One hole at infinite repulsion on a graph of six sites and nine bonds

Five electrons, at most one to a site, move with the hopping T for each spin, whose one-particle matrix is also called T. For this Hamiltonian H, enclose the lowest eigenvalue E₀, and compare it with the fully polarized states, for
  (a) T = (2c₁†c₂ + c₁†c₃ + c₂†c₄ + c₃†c₄ + c₃†c₅ + c₃†c₆ + c₄†c₅ + c₄†c₆ + c₅†c₆ + h.c.)
  (b) T = (c₁†c₂ + c₁†c₃ + c₂†c₄ + c₃†c₄ + c₃†c₅ + c₃†c₆ + c₄†c₅ + c₄†c₆ + c₅†c₆ + h.c.)
  (c) T = (3c₁†c₂ + 3c₁†c₃ + 3c₂†c₄ + 3c₃†c₄ + 2c₃†c₅ + 2c₃†c₆ + 2c₄†c₅ + 2c₄†c₆ + 2c₅†c₆ + h.c.)
  (d) T = (3c₁†c₂ + 3c₁†c₃ + 2c₂†c₄ + 3c₃†c₄ + 2c₃†c₅ + c₃†c₆ + 3c₄†c₅ + c₄†c₆ + c₅†c₆ + h.c.)

Bounds are rounded outwards (lower ones down, upper ones up). Percentages come from the rounded numbers as printed.

(a) Split a state by the hole's site. Each hop maps one part unitarily onto another, so by Cauchy–Schwarz the energy is at least that of one particle whose amplitudes are the parts' norms, with every hopping negative (Nagaoka). For a positive vector, the least ratio of image to vector bounds that matrix from below. The negative hoppings map (13, 13, 18, 18, 15, 15) to (−44, −44, −61, −61, −51, −51), so E₀ ≥ −17/5 = −3.4.

Among polarized electrons the hole moves with −T. Here −T already has only negative hoppings, so a polarized state is a ground state. The amplitudes (4, 4, 6, 6, 5, 5) go to (−14, −14, −20, −20, −17, −17), and ⟨H⟩ = −522/154 = −261/77 ≤ −3.3896.

Hence −3.4 ≤ E₀ ≤ −3.3896, a gap of 0.31% of the trial energy's depth below the spectrum's mean (at 0). Numerically (uncertified) E₀ ≈ −3.3914, so the lower bound has 83% of the slack.

(b) The negative hoppings map (4, 4, 9, 9, 8, 8) to (−13, −13, −29, −29, −26, −26), so E₀ ≥ −13/4 = −3.25.

Here −T already has only negative hoppings, so a polarized state is a ground state. The amplitudes (3, 3, 7, 7, 6, 6) go to (−10, −10, −22, −22, −20, −20), and ⟨H⟩ = −608/188 = −152/47 ≤ −3.2340.

Hence −3.25 ≤ E₀ ≤ −3.2340, a gap of 0.49% of the trial energy's depth below the spectrum's mean (at 0). Numerically E₀ ≈ −3.2361, so the lower bound has 87% of the slack.

(c) The negative hoppings map (13, 13, 20, 20, 14, 14) to (−99, −99, −155, −155, −108, −108), so E₀ ≥ −31/4 = −7.75.

Here −T already has only negative hoppings, so a polarized state is a ground state. The amplitudes (2, 2, 3, 3, 2, 2) go to (−15, −15, −23, −23, −16, −16), and ⟨H⟩ = −262/34 = −131/17 ≤ −7.7058.

Hence −7.75 ≤ E₀ ≤ −7.7058, a gap of 0.57% of the trial energy's depth below the spectrum's mean (at 0). Numerically E₀ ≈ −7.7115, so the lower bound has 87% of the slack.

(d) The negative hoppings map (15, 13, 22, 22, 17, 9) to (−105, −89, −154, −152, −119, −61), so E₀ ≥ −7.

Here −T already has only negative hoppings, so a polarized state is a ground state. The amplitudes (6, 5, 9, 9, 7, 4) go to (−42, −36, −63, −62, −49, −25), and ⟨H⟩ = −2000/288 = −125/18 ≤ −6.9444.

Hence −7 ≤ E₀ ≤ −6.9444, a gap of 0.80% of the trial energy's depth below the spectrum's mean (at 0). Numerically E₀ ≈ −6.9498, so the lower bound has 90% of the slack.